Casimir bounds for spins 3/2 and 5/2 on a polyhedron of 2 triangles, 4 quadrilaterals and 2 pentagons

Sites 1, 2, 3, 4, 6, 7, 9, 10 have spin s = 3/2; sites 5, 8 have spin s = 5/2. H = Σ J Sᵢ·Sⱼ over 16 bonds:
J = 3 on 1–2, 1–7, 2–3, 3–4, 4–9, 6–7, 6–10, 9–10
J = 2 on 1–5, 2–5, 3–8, 4–5, 5–6, 7–8, 8–9, 8–10
Bound E₀, the lowest of its 2,359,296 energies, by splitting H into solvable pieces.

Bounds, including those in the coupled state's steps, are rounded outwards (lower ones down, upper ones up). Gaps, the slack and its shares come from the printed numbers.

If H is a sum of pieces, E₀ is at least the sum of their lowest eigenvalues. S(A) sums the spins on the sites A, so S(A)² = Σ s(s+1) + 2Σ Sᵢ·Sⱼ. Two such spins of sizes a and b, coupled to c (written a ⊗ b → c), have S(A)·S(B) = [c(c+1) − a(a+1) − b(b+1)]/2. Images are under the 4 symmetries generated by (1 2)(3 7)(4 6)(9 10) and (1 9)(2 10)(3 6)(4 7)(5 8).

Minimizing each bond, E₀ ≥ −8×3×(3/2)×(3/2 + 1) − 8×2×(3/2)×(5/2 + 1) = −174. That would need S₅·S(1,2,4,6) = −4×5.25 = −21, below its minimum −17.5.

A star is a site with some of its neighbours. A linear program shares the couplings among stars:
  0.5 S₅·S(1,2,4,6) ≥ −0.5×(5/2)×(6 + 1) = −8.75; likewise S₈·S(3,7,9,10)
  1.5 S₁·S(2,5,7) ≥ −1.5×(3/2)×(11/2 + 1) = −14.625; likewise S₂·S(1,3,5), S₉·S(4,8,10) and S₁₀·S(6,8,9)
  1.5 S₃·S(2,4,8) ≥ −1.5×(3/2)×(11/2 + 1) = −14.625; likewise S₄·S(3,5,9), S₆·S(5,7,10) and S₇·S(1,6,8)
Pairs in several pieces get their full J: 2×1.5 = 3 on 1–2, 1–7, 3–4; 1.5 + 0.5 = 2 on 1–5, 3–8 (and pairs equivalent by symmetry). So E₀ ≥ −2×8.75 − 4×14.625 − 4×14.625 = −134.5. No weights do better: ⟨Sᵢ·Sⱼ⟩ = −2.25 on 1–2, 3–4, 6–7, 9–10; −4.375 on 1–5, 2–5, 3–8, 4–5, 5–6, 7–8, 8–9, 8–10; −3.125 on 1–7, 2–3, 4–9, 6–10 obeys all such inequalities at this energy. But it makes S(1,2,5)² = 16.25 + 2×(−2.25 − 2×4.375) = −5.75, below its minimum 0.75.

Adding triangles:
  1.5 S₃·S(2,4,8) ≥ −1.5×(3/2)×(11/2 + 1) = −14.625; likewise S₄·S(3,5,9), S₆·S(5,7,10) and S₇·S(1,6,8)
  0.5 S₁·S(2,7) ≥ −0.5×(3/2)×(3 + 1) = −3; likewise S₂·S(1,3), S₉·S(4,10) and S₁₀·S(6,9)
  S(1,2,5)² ≥ (1/2)×(3/2) = 0.75; likewise S(8,9,10)²
  0.5 S₃·S(2,8) ≥ −0.5×(3/2)×(4 + 1) = −3.75; likewise S₄·S(5,9), S₆·S(5,10) and S₇·S(1,8)
  0.5 S₁·S₇ ≥ −0.5×(3/2)×(3/2 + 1) = −1.875; likewise S₂·S₃, S₄·S₉ and S₆·S₁₀
Pairs in several pieces get their full J: 2 + 2×0.5 = 3 on 1–2; 1.5 + 3×0.5 = 3 on 1–7; 2×1.5 = 3 on 3–4; 1.5 + 0.5 = 2 on 3–8 (and pairs equivalent by symmetry). Subtract the squares' s(s+1) terms, 4×3.75 + 2×8.75 = 32.5. So E₀ ≥ −4×14.625 − 4×3 + 2×0.75 − 4×3.75 − 4×1.875 − 32.5 = −124. Bicliques such as S(1,6)·S(5,7) gain nothing.

S(A)², S(B)² and S(A)·S(B) commute, so mixed pieces are solvable too, bonded or not:
  (9/50) S₅·S(1,2,4,6) + (1/25) S(1,2,4,6)² is least at 5/2 ⊗ 5 → 5/2: (9/50)×(−15) + (1/25)×30 = −3/2 [2 images]
  (59/50) S₁·S(2,5,7) + (1/5) S(2,5,7)² is least at 3/2 ⊗ 7/2 → 2: (59/50)×(−27/4) + (1/5)×(63/4) = −963/200 [4 images]
  −(2/25) S(1,2)·S(4,6) + (11/200) S(1,2)² − (1/25) S(4,6)² is least at 2 ⊗ 3 → 5: −(2/25)×6 + (11/200)×6 − (1/25)×12 = −63/100 [2 images]
  (3/2) S₃·S(2,4,8) + (41/200) S(2,4,8)² is least at 3/2 ⊗ 9/2 → 3: (3/2)×(−33/4) + (41/200)×(99/4) = −5841/800 [4 images]
  −(2/5) S₃·S(1,5) + (3/25) S(1,5)² is least at 3/2 ⊗ 2 → 7/2: −(2/5)×3 + (3/25)×6 = −12/25 [4 images]
  (8/25) S₃·S(2,8) + (3/50) S(2,8)² is least at 3/2 ⊗ 4 → 5/2: (8/25)×(−15/2) + (3/50)×20 = −6/5 [4 images]
  −(53/100) S₅·S(9,10) + (9/40) S(9,10)² is least at 5/2 ⊗ 2 → 9/2: −(53/100)×5 + (9/40)×6 = −13/10 [2 images]
  −(41/100) S₁·S₆ ≥ −(41/100)×(3/2)×(3/2) = −369/400; likewise S₂·S₄, S₃·S₉ and S₇·S₁₀
  −(41/100) S₃·S₅ ≥ −(41/100)×(3/2)×(5/2) = −123/80; likewise S₄·S₈, S₅·S₇ and S₆·S₈
Pairs in several pieces get their full J: 2×59/50 + 9/20 + 11/100 + 2/25 = 3 on 1–2; 2/5 − 2/5 = 0 on 1–3; 2/25 − 2/25 = 0 on 1–4, 3–7; 59/50 + 2/5 + 6/25 + 9/50 = 2 on 1–5; 41/100 + 2/25 − 2/25 − 41/100 = 0 on 1–6; 3/2 + 59/50 + 8/25 = 3 on 1–7; 41/100 + 3/25 − 53/100 = 0 on 1–8; 2×3/2 = 3 on 3–4; 41/100 + 2/5 − 2/5 − 41/100 = 0 on 3–5; 3/2 + 8/25 + 9/50 = 2 on 3–8 (and pairs equivalent by symmetry). Subtract the squares' s(s+1) terms, (117/50)×(35/4) + (131/25)×(15/4) = 321/8. So E₀ ≥ −2×3/2 − 4×963/200 − 2×63/100 − 4×5841/800 − 4×12/25 − 4×6/5 − 2×13/10 − 4×369/400 − 4×123/80 − 321/8 = −11201/100.

Any state's mean energy bounds E₀ from above. A collinear state with 3, 5, 7, 9, 10 down frustrates 1–2, 9–10 and gives −8×7.5 − 6×6.75 + 2×6.75 = −87. In a coupled state Sᵢ acts as gᵢS(A) (projection theorem), with g = 1 at first. Joining A to B adds the energy K times the product S(A)·S(B), where K = Σ J gᵢgⱼ over the bonds between them:
  Align S(1,6) to 3: g = 1/2.
  Align S(2,4,8) to 11/2: g = 3/11 for s = 3/2 and 5/11 for s = 5/2.
  Align S(3,9) to 3: g = 1/2.
  Align S(5,7,10) to 11/2: g = 3/11 for s = 3/2 and 5/11 for s = 5/2.
  S(1,6) with S(5,7,10), 3 ⊗ 11/2 → 5/2: product (8.75 − 12 − 35.75)/2 = −19.5, K = 2×2×(5/11)×(1/2) + 3×3×(3/11)×(1/2) = 47/22, energy −1833/44; g scales by (12 − 19.5)/8.75 = −6/7 and 13/7.
  S(1,5,6,7,10) with S(2,4,8), 5/2 ⊗ 11/2 → 3: product (12 − 8.75 − 35.75)/2 = −16.25, K = 3×(−3/7)×(3/11) + 2×2×(3/11)×(65/77) + 2×2×(5/11)×(39/77) = 1263/847, energy < −24.23; g scales by (8.75 − 16.25)/12 = −5/8 and 13/8.
  S(1,2,4…8,10) with S(3,9), 3 ⊗ 3 → 0: product (0 − 12 − 12)/2 = −12, K = 3×3×(39/88)×(1/2) + 2×2×(1/2)×(65/88) + 3×(−195/616)×(1/2) = 923/308, energy −2769/77.
So E₀ ≤ −1833/44 − 24.23 − 2769/77 < −101.85, with S = 0.

method | certified E₀ | relative gap to −105.32
16 bonds | ≥ −174.00 | 65%
+ 54 stars | ≥ −134.50 | 28%
+ 2 triangles | ≥ −124.00 | 18%
+ 4 bicliques | ≥ −124.00 | 18%
30 pieces as above | ≥ −112.01 | 6.4%
best mixed pieces found (0.6 s) | ≥ −109.57 | 4.0%
SDP, ⟨O†O⟩ ≥ 0 for O linear in the spins (15 moments, <0.1 s) | ≥ −139.06 | 32%
SDP, O quadratic (300 moments, 0.3 s) | ≥ −106.78 | 1.4%
collinear | ≤ −87.00 | 17%
coupled | ≤ −101.85 | 3.3%
matrix-product state (80 multiplets kept, S = 0, 1 s) | ≤ −105.32 | 0

Uncertified ⟨Sᵢ·Sⱼ⟩, averaged over images, in the matrix-product state (coupled state in brackets): 0.90 (1.90) on 1–2, −3.80 (−4.09) on 1–5, −2.80 (−2.66) on 1–7, −2.58 (−2.66) on 3–4, −3.91 (−4.09) on 3–8. The last split's slack, −105.32 + 112.01 = 6.69, divides among its pieces by how far their means in that state (from unrounded correlations) exceed their minima:
piece | mean | minimum | share with images
1.18 S₁·S(2,5,7) + 0.2 S(2,5,7)² | −4.135 | −4.815 | 41%
−0.4 S₃·S(1,5) + 0.12 S(1,5)² | −0.27 | −0.48 | 13%
1.5 S₃·S(2,4,8) + 0.205 S(2,4,8)² | −7.12 | −5841/800 | 11%
0.32 S₃·S(2,8) + 0.06 S(2,8)² | −1.04 | −1.2 | 10%
−0.41 S₃·S₅ | −1.38 | −1.5375 | 9%
−0.53 S₅·S(9,10) + 0.225 S(9,10)² | −1.06 | −1.3 | 7%
−0.08 S(1,2)·S(4,6) + 0.055 S(1,2)² − 0.04 S(4,6)² | −0.46 | −0.63 | 5%
−0.41 S₁·S₆ | −0.884 | −0.9225 | 2%
0.18 S₅·S(1,2,4,6) + 0.04 S(1,2,4,6)² | −1.427 | −1.5 | 2%